Bound states of a network with nine attractive vertices and three leads

The wires are AB, BD, EG, EH, FJ, HI, IJ of length 1; AI, BC, CE, DF, FG, IK, KL, LM of length 2. Half-infinite leads start at B, J and L. A continuous ψ has the energy ∫ψ′² + Σαψ(vertex)², with α = −1 at A, B, C, D, G, H, I, K and L; α = 0 at E, F, J and M. Count the levels λ = −κ² below the continuum, and bound them.

Bounds on λ and κ are rounded outwards (lower ones down, upper ones up), and for the supersolution κ coth κℓ is rounded down and κ/sinh κℓ up. Percentages and factors come from the printed bounds, and are rounded up.

For given vertex values, named after the vertices, the least energy is approached with ψ linear on the wires and nearly constant on the leads:

A²/2 + 3B²/2 + D²/2 + 5E²/2 + 2F² + G²/2 + H² + 2I² + 2J² + M²/2 − 2AB − AI − BC − 2BD − CE − DF − 2EG − 2EH − FG − 2FJ − 2HI − 2IJ − IK − KL − LM
= (1/2)(M − L)² − (1/2)(L + K)² + (1/2)(K − I)² + (1/2)(A − 2B − I)² + (1/2)(D − 2B − F)² + (1/2)(G − 2E − F)² + (H − E − I)² + 2(J − F/2 − I/2)² − (5/2)(B + C/5 + 2F/5 + 2I/5)² + (1/10)(C − 5E + 2F + 2I)² − 3E² + (1/2)(F − I)² − I².

With four negative squares, there are exactly four negative levels.

Cutting every wire at its midpoint lowers all levels, and forcing ψ = 0 at a vertex's neighbours raises the lowest. Either way, each attractive vertex is left at the centre of a star, whose κ solves one equation.

vertex | cut star | pinned star
A, D, G | κ[tanh(κ/2) + tanh(κ)] = 1, κ ≤ 0.888 | unbound: Σ1/ℓ = 3/2 ≥ 1
B | κ[1 + 2 tanh(κ/2) + tanh(κ)] = 1, κ ≤ 0.509 | unbound: Σ1/ℓ = 5/2 ≥ 1
C, K | κ[2 tanh(κ)] = 1, κ ≤ 0.772 | unbound: Σ1/ℓ = 1 ≥ 1
H | κ[2 tanh(κ/2)] = 1, κ ≤ 1.044 | unbound: Σ1/ℓ = 2 ≥ 1
I | κ[2 tanh(κ/2) + 2 tanh(κ)] = 1, κ ≤ 0.602 | unbound: Σ1/ℓ = 3 ≥ 1
L | κ[1 + 2 tanh(κ)] = 1, κ ≤ 0.514 | unbound: Σ1/ℓ = 1 ≥ 1

So λ₁ ≥ −1.09. No pinned star binds, though the network does.

For given vertex values, the least energy plus κ²∫ψ² is a quadratic form. Its matrix Q has the diagonal α + κ×(leads) + Σκ coth κℓ and the off-diagonals −κ/sinh κℓ. At κ = 0.68, (κ coth κℓ, κ/sinh κℓ) is (1.149, 0.927) for ℓ = 1; (0.775, 0.374) for ℓ = 2. Rounded down and applied to (100, 77, 92, 91, 57, 33, 71, 80, 55, 28, 50, 18, 9), Q gives

A: 0.924×100 − 0.927×77 − 0.374×55 = 0.451
B: 2.753×77 − 0.927×(100 + 91) − 0.374×92 = 0.516
C: 0.550×92 − 0.374×(77 + 57) = 0.484
D: 0.924×91 − 0.927×77 − 0.374×33 = 0.363
E: 3.073×57 − 0.374×92 − 0.927×(71 + 80) = 0.776
F: 2.699×33 − 0.374×(91 + 71) − 0.927×28 = 2.523
G: 0.924×71 − 0.927×57 − 0.374×33 = 0.423
H: 1.298×80 − 0.927×(57 + 55) = 0.016
I: 2.848×55 − 0.374×(100 + 50) − 0.927×(80 + 28) = 0.424
J: 2.978×28 − 0.927×(33 + 55) = 1.808
K: 0.550×50 − 0.374×(55 + 18) = 0.198
L: 1.230×18 − 0.374×(50 + 9) = 0.074
M: 0.775×9 − 0.374×18 = 0.243

Such a positive vector with no negative row (a supersolution) makes Q positive semidefinite, so λ₁ ≥ −0.4624. In general Q has one negative pivot for each level below −κ². Take the pivots from A to M.

At κ = 0.676 they are 0.921, 1.81, 0.468, 0.367, 2.70, 2.30, 0.523, 0.770, 0.976, 0.956, 0.167, 0.379, 0.402, and at 0.675 the negative one is M's −0.49, so −0.4570 ≤ λ₁ ≤ −0.4556.
At κ = 0.54 they are 0.776, 1.24, 0.223, −0.409, 2.96, 2.76, 0.451, 0.681, 2.02, 2.13, 0.266, 0.256, 0.010, and at 0.539 the negative ones are D's −0.42 and M's −0.014, so −0.2916 ≤ λ₂ ≤ −0.2905.
At κ = 0.432 they are 0.680, 0.791, −0.011, 27.4, 2.40, 2.24, 0.249, 0.164, 0.170, −6.76, 0.574, 0.327, 0.020, and at 0.431 the negative ones are C's −0.013, J's −14 and M's −0.059, so −0.18663 ≤ λ₃ ≤ −0.18576.
At κ = 0.177 they are 0.531, −0.145, 1.70, 0.698, 1.05, 1.27, −0.430, 2.18, 0.779, 0.432, −0.978, 0.464, 0.0035, and at 0.176 the negative ones are B's −0.15, G's −0.44, K's −1.0 and M's −0.0052, so −0.03133 ≤ λ₄ ≤ −0.03097.

Against those upper bounds, κ² of the deepest cut stars overstates the binding energies by at most a factor of 2.4, a factor of 2.8, a factor of 4.3 and a factor of 26, and the supersolution, with κ set just above the numerical ground state's, overstates the first by at most 1.5%.

With R the inverse of the zero-energy form's matrix, changing one α by −1/Rᵥᵥ makes that form singular, and a level passes through zero.

vertex | α | Rᵥᵥ | the count becomes
A | −1 | −1/3 | 3 for α ≥ 2
B | −1 | −1/3 | 3 for α ≥ 2
C | −1 | −19/3 | 3 for α ≥ −16/19 ≈ −0.842
D | −1 | 5/3 | 5 for α < −8/5
E | 0 | −1/3 | 3 for α ≥ 3
F | 0 | 1 | 5 for α < −1
G | −1 | 5/3 | 5 for α < −8/5
H | −1 | −1/3 | 3 for α ≥ 2
I | −1 | −1 | 3 for α ≥ 0
J | 0 | 0 | 4 for every α
K | −1 | 1 | 5 for α < −2
L | −1 | −1 | 3 for α ≥ 0
M | 0 | 1 | 5 for α < −1